Grand potential of free fermions on a three-dimensional net with coordination 4 and 5 at T = 1/4

The infinite net has sites A, B, C and D in each cell (r₁,r₂,r₃). The bonds are A–B, A–B(0,−1,0), A–D, A–D(0,0,−1), A–D(0,−1,−1), B–C, B–C(0,1,0), B–C(0,0,−1), C–D(−1,0,0) and their translates, where a bare letter means cell 0. Spinless fermions hop with the one-particle matrix h, whose elements are −1 on every bond, with site energies −1 on A, B and 1 on C, D measured from the chemical potential. With Boltzmann's constant 1, bound W = −T ln 2 − Ω, where Ω is the grand potential per site.

Bounds are rounded outwards (lower ones down, upper ones up), and the gaps between them come from the printed numbers.

Over h's eigenvalues ε, Ω = ⟨ε⟩/2 − T⟨ln 2cosh(ε/2T)⟩. So W is the mean of g(x) = (1/4) ln cosh(2√x) over the spectrum of x = h². As a sum of T ln(1 + x/ν²) over Matsubara frequencies ν, g has derivatives of alternating sign. The largest absolute row sum of h is 6, so x ≤ 36.

Summing the squares in a row of hᵏ gives the diagonal of h²ᵏ.
At A and B, h²: 6×1² = 6; h⁴: 6² + 5×2² + 11×1² = 67; h⁶: 2×14² + 3×10² + 9² + 4×4² + 4×3² + 12×2² + 22×1² = 943; h⁸: 67² + 2×36² + 3×32² + 6×20² + 2×19² + 2×16² + 15² + 4×8² + 2×6² + 10×5² + 10×4² + 8×3² + 19×2² + 12×1² = 14910.
At C and D, h²: 5×1² = 5; h⁴: 5² + 2×2² + 13×1² = 46; h⁶: 3×10² + 9² + 7² + 4² + 4×3² + 13×2² + 25×1² = 559; h⁸: 46² + 32² + 3×20² + 2×19² + 2×18² + 6×16² + 15² + 2×6² + 4×5² + 12×4² + 12×3² + 21×2² + 12×1² = 8039.

For k = 0, 1, …, the moments mₖ = ⟨xᵏ⟩ begin 1, 11/2, 113/2, 751, 22949/2, 381621/2, 3356383, 122900383/2. The means of (36 − x)xᵏ begin 61/2, 283/2, 1283, 31123/2, 444543/2, 3512795.

A Gauss, Radau or Lobatto rule replaces the spectrum by a few weighted nodes with the same moments up to order K, fixing none, one or both ends of x's range as nodes. The others are the roots of a polynomial that is orthogonal under the weight which vanishes at those ends. The rule integrates a Hermite interpolant of g, whose remainder has one sign, so rules with a node at 0 give lower bounds and the others upper bounds.
K = 1: Lobatto gives (61/72) g(0) + (11/72) g(36), so W ≥ 0.431.
   Gauss gives g(11/2), so W ≤ 1.000.
K = 2: Radau gives (105/226) g(0) + (121/226) g(113/11), so W ≥ 0.765.
   Radau gives 0.9726 g(283/61) + (105/3826) g(36) ≈ 0.879 + 0.078, so W ≤ 0.957.
K = 3: Lobatto gives 0.41373 g(0) + 0.57943 g(2566/283) + 0.0068388 g(36) ≈ 0 + 0.772 + 0.019, so W ≥ 0.791.
   Gauss, from the roots of 35x² − 587x + 1251, gives 0.7454 g(2.505) + 0.2546 g(14.27) ≈ 0.461 + 0.437, so W ≤ 0.898.
K = 4: Radau, from the roots of 1251x² − 27571x + 112411, gives 0.2798 g(0) + 0.5769 g(5.400) + 0.1433 g(16.64) ≈ 0 + 0.570 + 0.267, so W ≥ 0.837.
   Radau, from the roots of 25479x² − 390775x + 741151, gives 0.70225 g(2.217) + 0.29615 g(13.12) + 0.0015970 g(36) ≈ 0.402 + 0.485 + 0.005, so W ≤ 0.892.
K = 5: Lobatto, from the roots of x² − 20.663x + 77.382, gives 0.2582 g(0) + 0.5713 g(4.913) + 0.1701 g(15.75) + 0.0004025 g(36) ≈ 0 + 0.534 + 0.308 + 0.001, so W ≥ 0.843.
   Gauss, from the roots of 31452x³ − 882337x² + 5998681x − 6761157, gives 0.5364 g(1.402) + 0.3771 g(8.405) + 0.08652 g(18.25) ≈ 0.226 + 0.481 + 0.170, so W ≤ 0.877.

Gaps are relative to the last row's midpoint, W ≈ 0.865, and some odd K are skipped.
K | W ≥ | W ≤ | gap/W
6 | 0.855 | 0.875 | 2.3%
7 | 0.856 | 0.870 | 1.6%
8 | 0.8611 | 0.8691 | 0.92%
10 | 0.8634 | 0.8669 | 0.40%
12 | 0.8643 | 0.8659 | 0.18%
14 | 0.86474 | 0.86543 | 0.080%
These rules and 14 exact moments took 0.6 s. The high-temperature series begins 11/4 − 113/6 + 12016/45 − 1560532/315 ≈ −4703, with growing terms. Over a range of T, K = 8 gives:
T | W ≥ | W ≤
1 | 0.520283 | 0.520292
1/2 | 0.72347 | 0.72433
1/4 | 0.8611 | 0.8691
1/8 | 0.934 | 0.954
1/16 | 0.971 | 0.997

Now reverse the hopping's sign on the B–C(0,1,0) bonds.
At A, h²: 6×1² = 6; h⁴: 6² + 4×2² + 11×1² = 63; h⁶: 2×12² + 3×10² + 9² + 2×4² + 2×3² + 8×2² + 24×1² = 775.
At B, h²: 6×1² = 6; h⁴: 6² + 3×2² + 11×1² = 59; h⁶: 2×12² + 10² + 9² + 2×8² + 10×2² + 26×1² = 663.
At C, h²: 5×1² = 5; h⁴: 5² + 2² + 13×1² = 42; h⁶: 10² + 9² + 2×8² + 7² + 6×2² + 29×1² = 411.
At D, h²: 5×1² = 5; h⁴: 5² + 2×2² + 13×1² = 46; h⁶: 3×10² + 9² + 7² + 2×3² + 8×2² + 27×1² = 507.
The moments become 1, 11/2, 105/2, 589, 14309/2, 183761/2, …, first differing at m₂. With the same K for both models, it takes K = 10 to prove that this lowers Ω, by W ≥ 0.8681 against the old bound, W ≤ 0.8669.